Magnetization curves of an Ising model on the stacked kagome lattice, with J₁, J₁′, J₂, J₃ and J₄

The infinite stacked kagome lattice consists of the integer points (x, y, z) with x and y not both even, with metric R² = x² + xy + y² + z². Each site has a spin σ = ±1, and H = Σ J σᵢσⱼ, counting each pair once, with couplings labelled by symmetry class.

class | R² | example | pairs per site
1 | 1 | (1,0,0) to (0,1,0), Δz = 0 | 2
1′ | 1 | (1,0,0) to (1,0,1), Δz = ±1 | 1
2 | 2 | (0,1,0) to (1,0,1) | 4
3 | 3 | (−1,0,0) to (0,1,0) | 2
4 | 4 | (−1,0,0) to (0,1,1), Δz = ±1 | 4

Bound the least energy per site E₀ at each magnetization M from 0 to 1, for (J₁, J₁′, J₂, J₃, J₄) = (5, 1, 3, −2, 1), (5, 1, 3, 5, 3) and (20, 18, 20, 10, −9).

With spatial averages M = ⟨σ⟩ and C = ⟨σᵢσⱼ⟩, the energy per site is E = 2J₁C₁ + J₁′C₁′ + 4J₂C₂ + 2J₃C₃ + 4J₄C₄. An inequality that holds in every state of a small cluster can be averaged over all the cluster's symmetry images. That makes it a linear constraint on these moments in any configuration, periodic or not. Below, a, b, c, … are the values on a cluster's sites, in order, and brackets give the classes of their pairs. Coexisting domains of two structures attain the chord between their points (M, E). Kanamori's method proves a chord to be E₀ by writing E minus the chord as a sum of nonnegative terms.

For (5, 1, 3, −2, 1), E = 10C₁ + C₁′ + 12C₂ − 4C₃ + 4C₄. A search of periodic cells suggests these structures, with moments (M, C₁, C₁′, C₂, C₃, C₄):
I: σ = −1 only where z ≡ 0 mod 2 (6-site cell); (0, 1, −1, −1, 1, −1); E = −11
II: σ = −1 only where y ≡ 0 mod 2 (3-site cell); (1/3, −1/3, 1, −1/3, −1/3, −1/3); E = −19/3
III: σ = −1 only where 2x − 2y + 3z ≡ 0 mod 6 (18-site cell); (2/3, 1/3, 1/3, 1/3, 1, 1/3); E = 5
IV: σ = +1 everywhere; (1, 1, 1, 1, 1, 1); E = 23

On the pair a (0,1,0), b (1,0,1) [in class 2], L₁ = ⟨(1−a)(1−b)⟩ = 1 − 2M + C₂ ≥ 0.
On the right triangle a (0,−1,0), b (1,0,0), c (1,0,1) [bc in class 1′; ab in 3; ac in 4], ⟨(a−b+c)²⟩ = 3 − 2C₁′ − 2C₃ + 2C₄ ≥ 1, as the sum is odd, so L₂ = 1 − C₁′ − C₃ + C₄ ≥ 0.
On a (1,0,0), b (0,1,0), c (1,1,0), d (1,0,1), e (0,1,1), f (1,1,1) [ab, ac, bc, de, df, ef in 1; ad, be, cf in 1′; ae, af, bd, bf, cd, ce in 2], ⟨(a+b+c+d+e+f−1)²⟩ = 7 − 12M + 12C₁ + 6C₁′ + 12C₂ ≥ 1, so L₃ = 1 − 2M + 2C₁ + C₁′ + 2C₂ ≥ 0.
Chord I–II is exact, as E − (14M − 11) = 2L₁ + 4L₂ + 5L₃ ≥ 0.
On the sites of L₃, ⟨(a+b+c+d+e+f−3)²⟩ = 15 − 36M + 12C₁ + 6C₁′ + 12C₂ ≥ 1, so L₄ = 7 − 18M + 6C₁ + 3C₁′ + 6C₂ ≥ 0.
Chord II–III is exact, as E − (34M − 53/3) = 2L₁ + 4L₂ + (5/3)L₄ ≥ 0.
On (1,0,0), (1,0,1) [in class 1′], L₅ = ⟨(1−a)(1−b)⟩ = 1 − 2M + C₁′ ≥ 0.
On (1,0,0), (0,1,0) [in class 1], L₆ = ⟨(1−a)(1−b)⟩ = 1 − 2M + C₁ ≥ 0.
Chord III–IV is exact, as E − (54M − 31) = 12L₁ + 4L₂ + 5L₅ + 10L₆ ≥ 0.

So in a field, with energy E − hM, M = 0 for 0 < h < 14, M = 1/3 for 14 < h < 34, M = 2/3 for 34 < h < 54 and M = 1 for h > 54. A linear program at fixed M also bounds E₀, starting from the range that the one-site moment leaves each term alone (Fréchet's inequalities). The table gives its bound at the M of I, II and III as larger clusters are admitted, and the worst gap there, relative to the 11 by which I beats a random arrangement with the same M, which has E = 0.

M | 0 | 1/3 | 2/3 | gap
each term alone (Fréchet) | −31 | −13 | 5 | 182%
plus L on ≤ 3 sites | −31 | −13 | 5 | 182%
plus L on ≤ 6 sites | −11 | −19/3 | 5 | 0

For (5, 1, 3, 5, 3), E = 10C₁ + C₁′ + 12C₂ + 10C₃ + 12C₄. The candidates are:
V: σ = −1 only at (0,1,0), (1,1,0), (0,1,1), with periods (2,0,0), (0,2,0), (0,0,2) (6-site cell); (0, −1/3, 1/3, −1/3, −1/3, −1/3); E = −43/3
II: M = 1/3, E = −41/3
VI: σ = −1 only at (1,0,0), with periods (2,0,0), (0,2,0), (0,0,2) (6-site cell); (2/3, 1/3, 1/3, 1/3, 1/3, 1/3); E = 15
IV: M = 1, E = 45

On (1,−1,0), (−1,0,0), (0,1,0) [all pairs in class 3], (a+b+c)² ≥ 1 gives L₇ = 1 + 3C₃ ≥ 0.
On (1,0,0), (−1,1,0), (0,1,1) [ac, bc in 2; ab in 3], (a+b+c)² ≥ 1 gives L₈ = 1 + 2C₂ + C₃ ≥ 0.
On (−1,1,0), (0,1,0), (1,0,1) [ab in 1; bc in 2; ac in 4], (a+b+c)² ≥ 1 gives L₉ = 1 + C₁ + C₂ + C₄ ≥ 0.
On a (1,−1,0), b (−1,0,0), c (0,1,0), d (1,−1,1), e (−1,0,1), f (0,1,1) [ad, be, cf in 1′; ab, ac, bc, de, df, ef in 3; ae, af, bd, bf, cd, ce in 4], ⟨(a+b+c+d+e+f−1)²⟩ = 7 − 12M + 6C₁′ + 12C₃ + 12C₄ ≥ 1, so L₁₀ = 1 − 2M + C₁′ + 2C₃ + 2C₄ ≥ 0.
Chord V–II is exact, as E − (2M − 43/3) = (7/3)L₇ + L₈ + 10L₉ + L₁₀ ≥ 0.
On (−1,0,0), (0,1,1) [in class 4], L₁₁ = ⟨(1−a)(1−b)⟩ = 1 − 2M + C₄ ≥ 0.
On (−1,0,0), (0,1,0) [in class 3], L₁₂ = ⟨(1−a)(1−b)⟩ = 1 − 2M + C₃ ≥ 0.
Chord II–VI is exact, as E − (86M − 127/3) = 10L₁ + (1/3)L₄ + 8L₆ + 12L₁₁ + 10L₁₂ ≥ 0.
Chord VI–IV is exact, as E − (90M − 45) = 12L₁ + L₅ + 10L₆ + 12L₁₁ + 10L₁₂ ≥ 0.
So M = 0 for 0 < h < 2, M = 1/3 for 2 < h < 86, M = 2/3 for 86 < h < 90 and M = 1 for h > 90.

For (20, 18, 20, 10, −9), E = 40C₁ + 18C₁′ + 80C₂ + 20C₃ − 36C₄. The candidates are:
VII: σ = −1 only at (1,0,0), (0,1,0), (1,1,0), (2,1,0), (3,2,0), (1,3,0), (3,0,1), (2,1,1), (3,2,1), (0,3,1), (1,3,1), (3,3,1), with periods (0,0,2), (4,0,0), (0,4,0) (24-site cell); (0, 0, 0, −1/2, 0, 1/2); E = −58
VIII: σ = −1 only where x − y ≡ 0 mod 3 (9-site cell); (1/3, −1/3, 1, −1/3, 1, 1); E = −38
IX: σ = −1 only at (0,1,0), (1,3,1), with periods (2,0,0), (0,0,2), (−2,4,0) (12-site cell); (2/3, 1/3, 1/3, 1/3, 1/3, 2/3); E = 86/3
IV: M = 1, E = 122

On the sites of L₉, (b+c−a)² ≥ 1 gives L₁₃ = 1 − C₁ + C₂ − C₄ ≥ 0.
On (−1,0,0), (0,1,0), (1,−1,1) [ab in 3; ac, bc in 4], (a+b−c)² ≥ 1 gives L₁₄ = 1 + C₃ − 2C₄ ≥ 0.
On a (1,0,0), b (−1,1,0), c (0,1,0), d (1,0,1), e (0,1,1) [ac, bc, de in 1; ad, ce in 1′; ae, be, cd in 2; ab in 3; bd in 4], ⟨(a+b−c−d+e)²⟩ = 5 − 6C₁ − 4C₁′ + 6C₂ + 2C₃ − 2C₄ ≥ 1, so L₁₅ = 2 − 3C₁ − 2C₁′ + 3C₂ + C₃ − C₄ ≥ 0.
Chord VII–VIII is exact, as E − (60M − 58) = 30L₃ + 2L₁₃ + 14L₁₄ + 6L₁₅ ≥ 0.
On a (1,−1,0), b (−1,0,0), c (0,1,0), d (−1,0,1), e (0,1,1) [bd, ce in 1′; ab, ac, bc, de in 3; ad, ae, be, cd in 4], ⟨(a+b+c−d−e)²⟩ = 5 − 4C₁′ + 8C₃ − 8C₄ ≥ 1, so L₁₆ = 1 − C₁′ + 2C₃ − 2C₄ ≥ 0.
Chord VIII–IX is exact, as E − (200M − 314/3) = 40L₁ + (20/3)L₄ + 16L₁₄ + 2L₁₆ ≥ 0.
Chord IX–IV is exact, as E − (280M − 158) = 80L₁ + 20L₅ + 40L₆ + 16L₁₄ + 2L₁₆ ≥ 0.
So M = 0 for 0 < h < 60, M = 1/3 for 60 < h < 200, M = 2/3 for 200 < h < 280 and M = 1 for h > 280. At M = 0 the linear program's bound, with Fréchet's inequalities always kept, drops from −58 to −98 without L₃, −182/3 without L₁₃ and −60 without L₁₅. No other single L matters there.

The searches whose results were kept took 0.06 s, with candidate clusters and inequalities already listed.